A sum of squares for the transverse-field Ising model on two fused pentagons

Each site has a spin ½ with Pauli matrices X, Y, Z, and a string is a product of these. Enclose the lowest eigenvalue E₀ of
  (a) H = −Z₁Z₂ + Z₁Z₅ − Z₁Z₈ + 3Z₂Z₃ + 3Z₃Z₄ − Z₄Z₅ − Z₅Z₆ + 3Z₆Z₇ + 3Z₇Z₈ − 3X₁ − 5X₂ − 2X₃ − 5X₄ − 3X₅ − 5X₆ − 2X₇ − 5X₈
  (b) H = Z₁Z₂ + Z₁Z₅ + Z₁Z₈ + Z₂Z₃ + Z₃Z₄ + Z₄Z₅ + Z₅Z₆ + Z₆Z₇ + Z₇Z₈ − 2X₁ − 2X₂ − 2X₃ − 2X₄ − 2X₅ − 2X₆ − 2X₇ − 2X₈

Bounds are rounded outwards (lower ones down, upper ones up). Unless stated otherwise, percentages come from the rounded numbers as printed.

(a) Giving each term its own lowest eigenvalue, E₀ ≥ −47. The aim is to write the energy as a constant plus squares A†A, whose means cannot be negative. H is unchanged by the site permutations (1 5)(2 4)(6 8) and (2 8)(3 7)(4 6). Average the ground state over the group that these generate, and write ≃ between operators that then have equal means. Then H ≃ −4Z₁Z₂ + Z₁Z₅ + 12Z₂Z₃ − 6X₁ − 20X₂ − 4X₃. In A†A, two strings with real coefficients leave a cross term only if they commute, and a relative factor i reverses that. Take
  A₁ = 10 − 2Z₅Z₆ + 5Z₆Z₇ − 10X₆ − iZ₆Y₇
    A₁†A₁ = 230 − 40Z₅Z₆ + 100Z₆Z₇ − 200X₆ − 20Z₅Z₇ − 10X₇ + 20Y₆Y₇ ≃ 230 − 40Z₁Z₂ + 100Z₂Z₃ − 200X₂ − 20Z₁Z₃ − 10X₃ + 20Y₂Y₃
  A₂ = 4 + Z₁Z₅ − 4X₁ + 2Z₁Z₃
    A₂² = 37 + 8Z₁Z₅ − 32X₁ + 16Z₁Z₃ + 4Z₃Z₅ ≃ 37 + 8Z₁Z₅ − 32X₁ + 20Z₁Z₃
  A₃ = 3 − 5X₇ + 2iY₆Z₇ + 2iY₇Z₈
    A₃†A₃ = 42 − 30X₇ − 20Y₆Y₇ + 20Z₇Z₈ ≃ 42 − 30X₃ − 20Y₂Y₃ + 20Z₂Z₃
Let W = A₁†A₁ + A₂² + A₃†A₃, and compare it with the energy term by term:
operator | coefficient in W | in 10H
Z₁Z₂ | −40 | −40
Z₁Z₅ | 8 | 10
Z₂Z₃ | 100 + 20 = 120 | 120
X₁ | −32 | −60
X₂ | −200 | −200
X₃ | −10 − 30 = −40 | −40
Z₁Z₃ | −20 + 20 = 0 | 0
Y₂Y₃ | 20 − 20 = 0 | 0
1 | 230 + 37 + 42 = 309 | 0
So 10H ≃ W − 309 + 2Z₁Z₅ − 28X₁. As ⟨W⟩ ≥ 0 and no string's mean exceeds 1 in size, E₀ ≥ (−309 − 2 − 28)/10 = −339/10 = −33.9.

For an upper bound, take these blocks side by side (unnormalized, with Z = 1 on ↑):
  |↑↑⟩ + |↑↓⟩ + |↓↑⟩ + |↓↓⟩ on sites 1 and 5, with ⟨X₁⟩ = ⟨X₅⟩ = 1, ⟨Z₁⟩ = ⟨Z₅⟩ = ⟨Z₁Z₅⟩ = 0
  2|↑↑↑⟩ + 3|↑↑↓⟩ + 5|↑↓↑⟩ + 3|↑↓↓⟩ + 3|↓↑↑⟩ + 5|↓↑↓⟩ + 3|↓↓↑⟩ + 2|↓↓↓⟩ on sites 2, 3 and 4, with ⟨X₂⟩ = ⟨X₄⟩ = 42/47, ⟨Z₂⟩ = ⟨Z₄⟩ = 0, ⟨X₃⟩ = 38/47, ⟨Z₂Z₃⟩ = ⟨Z₃Z₄⟩ = −21/47
  2|↑↑↑⟩ + 3|↑↑↓⟩ + 5|↑↓↑⟩ + 3|↑↓↓⟩ + 3|↓↑↑⟩ + 5|↓↑↓⟩ + 3|↓↓↑⟩ + 2|↓↓↓⟩ on sites 6, 7 and 8, with ⟨X₆⟩ = ⟨X₈⟩ = 42/47, ⟨Z₆⟩ = ⟨Z₈⟩ = 0, ⟨X₇⟩ = 38/47, ⟨Z₆Z₇⟩ = ⟨Z₇Z₈⟩ = −21/47
A term's mean is the product of its parts' means in the blocks. This gives ⟨H⟩ = 3·(−21/47) + 3·(−21/47) + 3·(−21/47) + 3·(−21/47) − 3 − 5·(42/47) − 2·(38/47) − 5·(42/47) − 3 − 5·(42/47) − 2·(38/47) − 5·(42/47) = −1526/47 ≤ −32.4680.

Hence −33.9 ≤ E₀ ≤ −32.4680, a gap of 4.4% of the trial energy's depth below the spectrum's mean (at 0). Numerically (uncertified) E₀ ≈ −32.8495, so the lower bound has 73% of the slack. Of the unrounded lower bound's slack in the ground state, in shares rounded to add up, the squares in turn hold 29%, 31%, 16%, and the leftover terms 24%.

(b) Term by term, E₀ ≥ −25. Average as before. Then H ≃ 4Z₁Z₂ + Z₁Z₅ + 4Z₂Z₃ − 4X₁ − 8X₂ − 4X₃. Take
  A₁ = 9 + 3Z₁Z₂ + 2Z₂Z₃ − 8X₂
    A₁² = 158 + 54Z₁Z₂ + 36Z₂Z₃ − 144X₂ + 12Z₁Z₃
  A₂ = 9 + 2Z₁Z₅ + 2Z₅Z₆ − 8X₅
    A₂² = 153 + 36Z₁Z₅ + 36Z₅Z₆ − 144X₅ + 8Z₁Z₆ ≃ 153 + 36Z₁Z₅ + 36Z₁Z₂ − 144X₁ + 8Z₁Z₄
  A₃ = Z₁ − Z₈ − 2Z₆ − 6Z₇ + 6iY₇
    A₃†A₃ = 78 − 2Z₁Z₈ − 4Z₁Z₆ − 12Z₁Z₇ + 4Z₆Z₈ + 12Z₇Z₈ + 24Z₆Z₇ − 72X₇ ≃ 78 − 2Z₁Z₂ − 4Z₁Z₄ − 12Z₁Z₃ + 4Z₂Z₄ + 36Z₂Z₃ − 72X₃
Let W = 2A₁² + A₂² + 2A₃†A₃:
operator | in W | in 36H
Z₁Z₂ | 2·54 + 36 + 2·(−2) = 140 | 144
Z₁Z₅ | 36 | 36
Z₂Z₃ | 2·36 + 2·36 = 144 | 144
X₁ | −144 | −144
X₂ | 2·(−144) = −288 | −288
X₃ | 2·(−72) = −144 | −144
Z₁Z₃ | 2·12 + 2·(−12) = 0 | 0
Z₁Z₄ | 8 + 2·(−4) = 0 | 0
Z₂Z₄ | 2·4 = 8 | 0
1 | 2·158 + 153 + 2·78 = 625 | 0
So 36H ≃ W − 625 + 4Z₁Z₂ − 8Z₂Z₄. Thus E₀ ≥ (−625 − 4 − 8)/36 = −637/36 ≥ −17.6945.

For an upper bound, take these blocks side by side:
  3|↑↑⟩ + 4|↑↓⟩ + 4|↓↑⟩ + 3|↓↓⟩ on sites 1 and 2, with ⟨X₁⟩ = ⟨X₂⟩ = 24/25, ⟨Z₁⟩ = ⟨Z₂⟩ = 0, ⟨Z₁Z₂⟩ = −7/25
  3|↑↑↑⟩ + 4|↑↑↓⟩ + 5|↑↓↑⟩ + 4|↑↓↓⟩ + 4|↓↑↑⟩ + 5|↓↑↓⟩ + 4|↓↓↑⟩ + 3|↓↓↓⟩ on sites 3, 4 and 5, with ⟨X₃⟩ = ⟨X₅⟩ = 32/33, ⟨Z₃⟩ = ⟨Z₅⟩ = 0, ⟨X₄⟩ = 31/33, ⟨Z₃Z₄⟩ = ⟨Z₄Z₅⟩ = −8/33
  3|↑↑↑⟩ + 4|↑↑↓⟩ + 5|↑↓↑⟩ + 4|↑↓↓⟩ + 4|↓↑↑⟩ + 5|↓↑↓⟩ + 4|↓↓↑⟩ + 3|↓↓↓⟩ on sites 6, 7 and 8, with ⟨X₆⟩ = ⟨X₈⟩ = 32/33, ⟨Z₆⟩ = ⟨Z₈⟩ = 0, ⟨X₇⟩ = 31/33, ⟨Z₆Z₇⟩ = ⟨Z₇Z₈⟩ = −8/33
This gives ⟨H⟩ = −7/25 − 8/33 − 8/33 − 8/33 − 8/33 − 2·(24/25) − 2·(24/25) − 2·(32/33) − 2·(31/33) − 2·(32/33) − 2·(32/33) − 2·(31/33) − 2·(32/33) ≤ −16.6048.

Hence −17.6945 ≤ E₀ ≤ −16.6048, a gap of 6.6% of the trial energy's depth below the spectrum's mean (at 0). Numerically E₀ ≈ −17.1243, so the lower bound has 52% of the slack. The squares hold 13%, 23%, 13%, and the leftover terms 51%.